Band gap of a local-pseudopotential model of AlSb in the strained zincblende structure

The lattice is body-centred tetragonal (I4̄m2), with a = 4.40 Å and c/a = 1.35. In conventional axes, a primitive cell has Al at (0, 0, 0), and Sb at (0, 1/2, 1/4). Reciprocal vectors G = (h, j, l) have integer entries with h + j + l even, and a position τ has phase G·τ = 2π(hτ₁ + jτ₂ + lτ₃).

In eV, an electron has H = 7.77 |k + G|² + V, where |G|² = h² + j² + (la/c)², with no spin–orbit coupling and no cutoff on G. V(G) is the mean of w exp(−iG·τ) over the two atoms' positions τ. The model's form factors w vanish except at these G and their images under symmetry:

G | G² | w of Al | w of Sb
(1, 0, 1) | 1.549 | −2.04 | −3.67
(1, 1, 0) | 2 | −1.57 | −2.69
(0, 0, 2) | 2.195 | −1.3 | −2.35
(2, 0, 0) | 4 | 0.57 | −0.17
(1, 1, 2) | 4.195 | 0.67 | −0.05
(2, 1, 1) | 5.549 | 1.09 | 0.53
(1, 0, 3) | 5.938 | 1.06 | 0.56
(2, 0, 2) | 6.195 | 1.01 | 0.57

The lowest four bands Eₙ(k) are filled. Bound the gap Δ = min E₅(k) − max E₄(k) over the whole zone.

Bounds on V, |k| and the bands are rounded outwards (lower ones down, upper ones up), and scaled squared distances up. Unless stated otherwise, percentages and bounds on Δ come from the printed numbers.

Each species' structure factor gives the Fourier coefficients:

G | count | Σ exp(−iG·τ), Al | Σ exp(−iG·τ), Sb | V(G)
(1, 0, 1) | 8 | 1 | −i | −1.02 + 1.835i
(1, 1, 0) | 4 | 1 | −1 | 0.56
(0, 0, 2) | 2 | 1 | −1 | 0.525
(2, 0, 0) | 4 | 1 | 1 | 0.2
(1, 1, 2) | 8 | 1 | 1 | 0.31
(2, 1, 1) | 16 | 1 | i | 0.545 + 0.265i
(1, 0, 3) | 8 | 1 | i | 0.53 + 0.28i
(2, 0, 2) | 8 | 1 | −1 | 0.22

With their counts, the sizes add up to about 39.6, and subdividing the cell proves V ≥ −15.9. Symmetry and time reversal leave 1/16 of the zone, a polyhedron with 8 corners, among them Γ = (0, 0, 0). There |k| ≤ 0.807, so beyond a cutoff H ≥ d(G) = 7.77(|G| − 0.807)² − 15.9. Once every d exceeds 13, the Ritz matrix minus Σ V|G⟩⟨G|V/(d − 13) over omitted waves (Schur) is a lower matrix, whose levels below 13 eV are lower bounds. Where a coarse search puts the edges, the two matrices give:

waves | next G² | least d | E₄ at Γ | E₅ at Γ
27 | 5.55 | 3 | ≤ 7.50, no lower bound | ≤ 8.95, no lower bound
59 | 8 | 16 | [6.87, 7.23] | [8.22, 8.64]
137 | 13.55 | 48 | [7.137, 7.154] | [8.562, 8.576]
283 | 21.94 | 101 | [7.147531, 7.147626] | [8.570255, 8.570348]

With 283 waves, the main points of the zone have these levels.

k | levels for V = 0 | lower bands, roughly | E₄ | E₅
Γ | 0, 12.03 (×8) | −3.2, 6.9, 6.9 | [7.14, 7.15] | [8.57, 8.58]
(1/2, 0, 1/2) | 3.01 (×2), 10.78 (×4) | −2.0, 2.1, 6.1 | [6.37, 6.38] | [8.77, 8.78]
(1/2, 1/2, 0) | 3.89 (×2), 8.15 (×4) | −1.5, 1.8, 5.2 | [5.24, 5.25] | [9.00, 9.01]
(0, 0, 1) | 4.26 (×2), 7.77 (×4) | −1.3, 2.0, 5.0 | [4.95, 4.96] | [8.79, 8.80]
(1/2, 1/2, 1/2) | 4.95 (×4), 13.48 (×4) | −1.4, 2.0, 4.5 | [4.68, 4.69] | [11.88, 11.89]
about (0.774, 0, 0) | 4.66 (×3), 8.17 (×2) | −1.4, 2.1, 4.3 | [5.20, 5.21] | [9.17, 9.18]
about (0.774, 0.226, 0) | 5.05 (×4), 12.07 (×2) | −1.4, 2.1, 4.5 | [4.67, 4.68] | [11.06, 11.07]

In between, H(k) − 7.77|k|² is affine in k. So on a tetrahedron, the top Ritz value in the centre's four valence states is convex, and its corner values bound E₄ from above. For E₅, add to the lower matrix a large multiple of the projector on the centre's four lowest states. That has rank four, so the least eigenvalue μ is still at most E₅. For any point c, μ − 7.77|k − c|² is concave in k, so its least value at the corners bounds the whole cell. With rounded entries, twelve tetrahedra give E₅ ≥ 7.08:

corners (worst 6 cells) | μ there | c | 7.77 × squared distance to c | least difference
Γ, (0, 0, 1), (329/1458, 0, 1), (329/1458, 329/1458, 1) | 8.03, 8.32, 8.91, 10.23 | (0, 0, 0.47) | 0.95, 1.20, 1.60, 1.99 | 7.08
Γ, (1/2, 0, 1/2), (329/1458, 0, 1), (1/2, 329/2916, 1/2) | 8.03, 8.39, 8.55, 8.54 | (0.1, 0, 0.44) | 0.91, 1.26, 1.46, 1.36 | 7.09
Γ, (1/2, 329/2916, 1/2), (329/1458, 0, 1), (329/1458, 329/1458, 1) | 8.02, 8.33, 8.66, 10.24 | (0.13, 0.01, 0.42) | 0.89, 1.18, 1.51, 1.87 | 7.13
Γ, (1129/1458, 0, 0), (1/4, 1/4, 1/4), (1/2, 329/2916, 1/2) | 7.99, 8.79, 9.33, 8.92 | (0.32, 0, 0) | 0.80, 1.61, 0.80, 1.42 | 7.18
Γ, (1/2, 1/2, 0), (1/2, 1/2, 1/2), (1129/1458, 329/1458, 0) | 7.95, 8.50, 9.86, 10.06 | (0.21, 0.21, 0) | 0.69, 1.31, 2.38, 2.48 | 7.19
Γ, (1129/1458, 0, 0), (1/4, 1/4, 1/4), (1129/2916, 329/2916, 0) | 7.99, 8.84, 8.69, 10.44 | (0.32, 0, 0) | 0.80, 1.61, 0.80, 0.14 | 7.19

Conversely, E₄ ≥ 7.147531 at Γ and E₅ ≤ 8.570348 there too, so Δ ≤ 1.422817. The slack is the distance to that, as a share of its size. Now bisect the worst cell repeatedly, each half keeping its parent's bound if that is better. Here the corner values and distances aren't rounded.

tetrahedra | max E₄ ≤ | min E₅ ≥ | Δ ≥ | slack | time
5 + 5 | 13.48 | 4.87 | −8.61 | 705% | 0.7 s
12 + 12 | 9.92 | 7.11 | −2.81 | 297% | 2.2 s
50 + 50 | 7.91 | 8.09 | 0.18 | 87% | 11 s
200 + 200 | 7.164 | 8.555 | 1.391 | 2.2% | 43 s
600 + 600 | 7.14763 | 8.57025 | 1.42262 | 0.014% | 130 s

So 1.42262 ≤ Δ ≤ 1.422817 eV in this model. Before rounding, the cutoff's uncertainty in the two levels behind the upper bound makes up nearly all of this interval. Discarding the cells whose bounds rule them out puts the maximum within 0.025 of Γ and the minimum within 0.0016 of Γ, up to symmetry. The direct gap at Γ is at most 8.570348 − 7.147531 = 1.422817, and so within 0.000197 of Δ.

Measured from E₄ at Γ, band 5 at three of these points depends on the six shells with the largest sums of |V(G)|² as follows.

w set to 0 at | Γ | (1/2, 0, 1/2) | (0, 0, 1)
no shell | [1.42, 1.44] | [1.62, 1.64] | [1.64, 1.66]
G² = 1.549 | [0.00, 0.01] | [−0.54, −0.53] | [−3.89, −3.88]
G² = 2 | [1.38, 1.39] | [1.20, 1.21] | [0.86, 0.87]
G² = 2.195 | [1.60, 1.61] | [1.65, 1.66] | [1.81, 1.82]
G² = 4.195 | [0.50, 0.51] | [1.08, 1.09] | [1.55, 1.56]
G² = 5.549 | [0.00, 0.01] | [0.19, 0.20] | [0.43, 0.44]
G² = 5.938 | [0.16, 0.17] | [0.60, 0.61] | [1.00, 1.01]